Bound states of a network with 13 attractive vertices and one lead

The wires are AB, BC, EH, KM, LN of length 1; BD, DE, EF, EG, GK, HK, IL of length 2; HI, HJ of length 3. A half-infinite lead starts at N. A continuous ψ has the energy ∫ψ′² + Σαψ(vertex)², with α = −3/2 at F and H; α = −1 at B, D, I, M and N; α = −1/2 at C, E, G, J, K and L; α = 0 at A. Count the levels λ = −κ² below the continuum, and bound them.

Bounds on λ and κ are rounded outwards (lower ones down, upper ones up), and for the supersolution κ coth κℓ is rounded down and κ/sinh κℓ up. Percentages and factors come from the printed bounds, and are rounded up.

For given vertex values, named after the vertices, the least energy is approached with ψ linear on the wires and nearly constant on the leads:

A² + 3B²/2 + C²/2 + 2E² − F² + G²/2 + 2H²/3 − I²/6 − J²/6 + 3K²/2 + L² − 2AB − 2BC − BD − DE − EF − EG − 2EH − GK − 2HI/3 − 2HJ/3 − HK − IL − 2KM − 2LN
= (A − B)² + (1/2)(C − 2B)² − (3/2)(B + D/3)² + (1/6)(D − 3E)² − (F + E/2)² − (1/6)(J + 2H)² + (3/4)(E − 2G/3 − 4H/3)² + (1/6)(G − 4H − 3K)² − (8/3)(H + I/8 + 15K/16)² − (1/8)(I − 5K/2 + 4L)² + (25/8)(K − 2L/5 − 8M/25)² − (8/25)(M + 5L/4)² + 3(L − N/3)² − (1/3)N².

With seven negative squares, there are exactly seven negative levels.

Cutting every wire at its midpoint lowers all levels, and forcing ψ = 0 at a vertex's neighbours raises the lowest. Either way, each attractive vertex is left at the centre of a star, whose κ solves one equation.

vertex | cut star | pinned star
B | κ[2 tanh(κ/2) + tanh(κ)] = 1, κ ≤ 0.745 | unbound: Σ1/ℓ = 5/2 ≥ 1
C | κ[tanh(κ/2)] = 1/2, κ ≤ 1.044 | unbound: Σ1/ℓ = 1 ≥ 1/2
D | κ[2 tanh(κ)] = 1, κ ≤ 0.772 | unbound: Σ1/ℓ = 1 ≥ 1
E | κ[tanh(κ/2) + 3 tanh(κ)] = 1/2, κ ≤ 0.387 | unbound: Σ1/ℓ = 5/2 ≥ 1/2
F | κ[tanh(κ)] = 3/2, κ ≤ 1.622 | κ[coth(2κ)] = 3/2, κ ≥ 1.49
G | κ[2 tanh(κ)] = 1/2, κ ≤ 0.522 | unbound: Σ1/ℓ = 1 ≥ 1/2
H | κ[tanh(κ/2) + tanh(κ) + 2 tanh(3κ/2)] = 3/2, κ ≤ 0.637 | unbound: Σ1/ℓ = 13/6 ≥ 3/2
I | κ[tanh(κ) + tanh(3κ/2)] = 1, κ ≤ 0.714 | κ[coth(2κ) + coth(3κ)] = 1, κ ≥ 0.323
J | κ[tanh(3κ/2)] = 1/2, κ ≤ 0.661 | κ[coth(3κ)] = 1/2, κ ≥ 0.429
K | κ[tanh(κ/2) + 2 tanh(κ)] = 1/2, κ ≤ 0.461 | unbound: Σ1/ℓ = 2 ≥ 1/2
L | κ[tanh(κ/2) + tanh(κ)] = 1/2, κ ≤ 0.602 | unbound: Σ1/ℓ = 3/2 ≥ 1/2
M | κ[tanh(κ/2)] = 1, κ ≤ 1.544 | unbound: Σ1/ℓ = 1 ≥ 1
N | κ[1 + tanh(κ/2)] = 1, κ ≤ 0.739 | unbound: Σ1/ℓ = 1 ≥ 1

So −2.64 ≤ λ₁ ≤ −2.22.

For given vertex values, the least energy plus κ²∫ψ² is a quadratic form. Its matrix Q has the diagonal α + κ×(leads) + Σκ coth κℓ and the off-diagonals −κ/sinh κℓ. At κ = 1.5, (κ coth κℓ, κ/sinh κℓ) is (1.657, 0.705) for ℓ = 1; (1.507, 0.150) for ℓ = 2; (1.500, 0.034) for ℓ = 3. Rounded down and applied to (1, 1, 1, 1, 1, 22, 1, 1, 1, 1, 1, 1, 2, 1), Q gives

A: 1.657×1 − 0.705×1 = 0.952
B: 3.821×1 − 0.705×(1 + 1) − 0.150×1 = 2.261
C: 1.157×1 − 0.705×1 = 0.452
D: 2.014×1 − 0.150×(1 + 1) = 1.714
E: 5.678×1 − 0.150×(1 + 22 + 1) − 0.705×1 = 1.373
F: 0.007×22 − 0.150×1 = 0.004
G: 2.514×1 − 0.150×(1 + 1) = 2.214
H: 4.664×1 − 0.705×1 − 0.034×(1 + 1) − 0.150×1 = 3.741
I: 2.007×1 − 0.034×1 − 0.150×1 = 1.823
J: 1.000×1 − 0.034×1 = 0.966
K: 4.171×1 − 0.150×(1 + 1) − 0.705×2 = 2.461
L: 2.664×1 − 0.150×1 − 0.705×1 = 1.809
M: 0.657×2 − 0.705×1 = 0.609
N: 2.157×1 − 0.705×1 = 1.452

Such a positive vector with no negative row (a supersolution) makes Q positive semidefinite, so λ₁ ≥ −2.25. In general Q has one negative pivot for each level below −κ². Take the pivots from A to N.

At κ = 1.497 they are 1.65, 3.51, 1.01, 2.00, 5.66, 0.00053, 2.48, 3.90, 2.00, 0.997, 4.15, 2.65, 0.535, 1.96, and at 1.496 the negative one is F's −0.00045, so −2.2411 ≤ λ₁ ≤ −2.2380.
At κ = 0.945 they are 1.28, 1.97, 0.401, 0.894, 3.65, −0.534, 1.46, 2.47, 0.936, 0.447, 2.66, 1.68, 0.00011, 0.776, and at 0.944 the negative ones are F's −0.54 and M's −0.00090, so −0.8931 ≤ λ₂ ≤ −0.8911.
At κ = 0.737 they are 1.17, 1.46, 0.10, 0.048, 0.481, −0.945, 0.947, 0.496, 0.520, 0.195, 1.33, 1.22, −0.464, 0.242, and at 0.736 the negative ones are E's −0.51, F's −0.43 and M's −0.20, so −0.5432 ≤ λ₃ ≤ −0.5416.
At κ = 0.664 they are 1.14, 1.29, −0.026, 3.24, 2.89, −0.785, 0.982, 1.49, 0.431, 0.165, 1.88, 1.07, −0.318, 0.00029, and at 0.663 the negative ones are C's −0.028, F's −0.79, M's −0.32 and N's −0.0038, so −0.4409 ≤ λ₄ ≤ −0.4395.
At κ = 0.508 they are 1.08, 0.984, −0.349, 0.628, 2.28, −0.917, 0.751, 0.960, 0.164, −0.017, 2.95, 0.978, −0.360, 0.0030, and at 0.507 the negative ones are C's −0.35, F's −0.92, J's −0.019, M's −0.37 and N's −0.042, so −0.2581 ≤ λ₅ ≤ −0.2570.
At κ = 0.287 they are 1.03, 0.661, −0.944, 0.297, 1.43, −1.10, 0.473, 0.157, −0.590, −0.120, 1.01, 2.43, −1.21, 0.0037, and at 0.286 the negative ones are C's −0.95, F's −1.1, I's −0.61, J's −0.12, M's −1.2 and N's −0.00041, so −0.08237 ≤ λ₆ ≤ −0.08179.
At κ = 0.1 they are 1.00, 0.520, −1.41, 0.182, 0.670, −1.36, 0.245, −1.58, −0.082, −0.032, 15.0, 2.88, −0.213, 0.00077, and at 0.0999 the negative ones are C's −1.4, F's −1.4, H's −1.6, I's −0.082, J's −0.032, M's −0.21 and N's −0.00029, so −0.010000 ≤ λ₇ ≤ −0.009980.

Against those upper bounds, κ² of the deepest cut stars overstates the binding energies by at most 18%, a factor of 2.7, a factor of 2.1, 36%, a factor of 2.2, a factor of 6.7 and a factor of 52, and the supersolution, with κ set just above the numerical ground state's, overstates the first by at most 0.54%.

With R the inverse of the zero-energy form's matrix, changing one α by −1/Rᵥᵥ makes that form singular, and a level passes through zero.

vertex | α | Rᵥᵥ | the count becomes
A | 0 | −3 | 6 for α ≥ 1/3
B | −1 | −4 | 6 for α ≥ −3/4
C | −1/2 | −14 | 6 for α ≥ −3/7 ≈ −0.429
D | −1 | −30 | 6 for α ≥ −29/30 ≈ −0.967
E | −1/2 | −4 | 6 for α ≥ −1/4
F | −3/2 | −2 | 6 for α ≥ −1
G | −1/2 | −2 | 6 for α ≥ 0
H | −3/2 | −1/2 | 6 for α ≥ 1/2
I | −1 | −8 | 6 for α ≥ −7/8 ≈ −0.875
J | −1/2 | −8 | 6 for α ≥ −3/8 ≈ −0.375
K | −1/2 | 0 | 7 for every α
L | −1/2 | 0 | 7 for every α
M | −1 | −25/8 | 6 for α ≥ −17/25 ≈ −0.680
N | −1 | −3 | 6 for α ≥ −2/3